Three strictly correlated electrons in a dot of 12 squares

In the continuous plane, the density ρ is constant on unit squares, listed with their lowest corners: A (0,0) 0.2, B (0,1) 0.25, C (3,1) 0.1, D (0,2) 0.25, E (1,2) 0.45, F (2,2) 0.25, G (3,2) 0.1, H (4,2) 0.3, J (0,3) 0.25, K (1,3) 0.4, L (3,3) 0.1, M (4,3) 0.35. Pairs at distance d repel with w = 1/d. V is the least mean repulsion of any plan, a joint distribution of the 3 positions with density ρ.

Bounds on V are rounded outwards (lower ones down, upper ones up). Gaps come from the printed numbers.

With ∫rρ = (6.35, 7.85) and ∫r²ρ = 43.80, the mean d² of a pair is at most (43.80 − 101.95/3) ≈ 9.82, which would need a fixed centre of mass. As w is falling and convex in d², V ≥ 0.957.

A plan on cell centres becomes a continuous one, with the same distances, when all particles slide together across their cells. This one gives V ≤ 1.218:
probability | cells | d² | repulsion, rounded
0.1 | AEL | 5, 18, 5 | 0.447 + 0.236 + 0.447 = 1.130
0.05 | AEM | 5, 25, 10 | 0.447 + 0.200 + 0.316 = 0.963
0.05 | AFK | 8, 10, 2 | 0.354 + 0.316 + 0.707 = 1.377
0.05 | BCK | 9, 5, 8 | 0.333 + 0.447 + 0.354 = 1.134
0.1 | BGK | 10, 5, 5 | 0.316 + 0.447 + 0.447 = 1.210
0.1 | BHK | 17, 5, 10 | 0.243 + 0.447 + 0.316 = 1.006
0.05 | CDK | 10, 8, 2 | 0.316 + 0.354 + 0.707 = 1.377
0.2 | DFM | 4, 17, 5 | 0.500 + 0.243 + 0.447 = 1.190
0.15 | EHJ | 9, 2, 17 | 0.333 + 0.707 + 0.243 = 1.283
0.05 | EHK | 9, 1, 10 | 0.333 + 1.000 + 0.316 = 1.649
0.1 | EJM | 2, 10, 16 | 0.707 + 0.316 + 0.250 = 1.273

For a lower bound, take any plan and round each coordinate up or down at random, independently and without bias, to a mesh of spacing h. That adds a variance of h²/6 on average, so if w″ ≤ κ the repulsion rises by at most κh²/6 for each pair and axis, or κh² in all. Lowering 1/d to (3c² − d²)/(2c³) for d < c makes κ = 2/c³. Whatever the plan, each cell's weight goes equally to its corners, giving node occupations m. So for any potential u on the nodes, the rounded plan costs at least the mesh bound, Σmu + min(repulsion − Σu), minimized over all their configurations. For h = 1 and c = 2.6, with an optimal u rounded:
y = 0, x = 0, 1: m = 0.05, 0.05; u = 0, 0.053
y = 1, x = 0, 1, 3, 4: m = 0.1125, 0.1125, 0.025, 0.025; u = 0.123, 0.205, 0.189, 0.108
y = 2, x = 0, 1, 2, 3, 4, 5: m = 0.125, 0.2375, 0.175, 0.1125, 0.125, 0.075; u = 0.213, 0.348, 0.383, 0.343, 0.193, 0.036
y = 3, x = 0, 1, 2, 3, 4, 5: m = 0.125, 0.3375, 0.275, 0.1125, 0.2125, 0.1625; u = 0.223, 0.369, 0.424, 0.354, 0.203, 0.046
y = 4, x = 0, 1, 2, 3, 4, 5: m = 0.0625, 0.1625, 0.1, 0.025, 0.1125, 0.0875; u = 0.15, 0.242, 0.274, 0.237, 0.147, 0.01
Rounded down, Σmu is 0.7475 and the minimum is 0.2769, with particles at (1, 1), (4, 3) and (1, 4).

Finer meshes, with upper bounds from sliding plans across cells of side h (the best of which stands for V in gap/V), give
h | nodes | c | mesh bound | κh², rounded up | V ≥ | V ≤ | gap/V | time
1 | 24 | 2.6 | 1.024 | 0.114 | 0.910 | 1.218 | 27% | 0.02 s
1/2 | 71 | 2.2 | 1.084 | 0.047 | 1.037 | 1.140 | 9.2% | 0.07 s
1/3 | 142 | 2.1 | 1.097 | 0.024 | 1.073 | 1.130 | 5.1% | 0.3 s
1/4 | 237 | 2 | 1.105 | 0.016 | 1.089 | 1.126 | 3.3% | 2 s
1/6 | 499 | 1.9 | 1.1126 | 0.0081 | 1.1045 | 1.1229 | 1.6% | 17 s

Averages over the finest plan (uncertified):
one electron in | the others' centre | nearest neighbour
A, around (0.5, 0.5) | (2.3, 3.0) | 2.6
B, around (0.5, 1.5) | (2.8, 3.0) | 2.1
C, around (3.5, 1.5) | (1.5, 3.0) | 2.7
D, around (0.5, 2.5) | (3.4, 2.8) | 1.9
E, around (1.5, 2.5) | (2.4, 2.8) | 2.0
F, around (2.5, 2.5) | (2.1, 2.8) | 2.0
G, around (3.5, 2.5) | (0.9, 2.3) | 2.5
H, around (4.5, 2.5) | (1.1, 2.7) | 2.9
J, around (0.5, 3.5) | (2.9, 2.6) | 1.9
K, around (1.5, 3.5) | (2.3, 2.0) | 2.0
L, around (3.5, 3.5) | (1.2, 1.6) | 2.4
M, around (4.5, 3.5) | (1.2, 2.5) | 2.8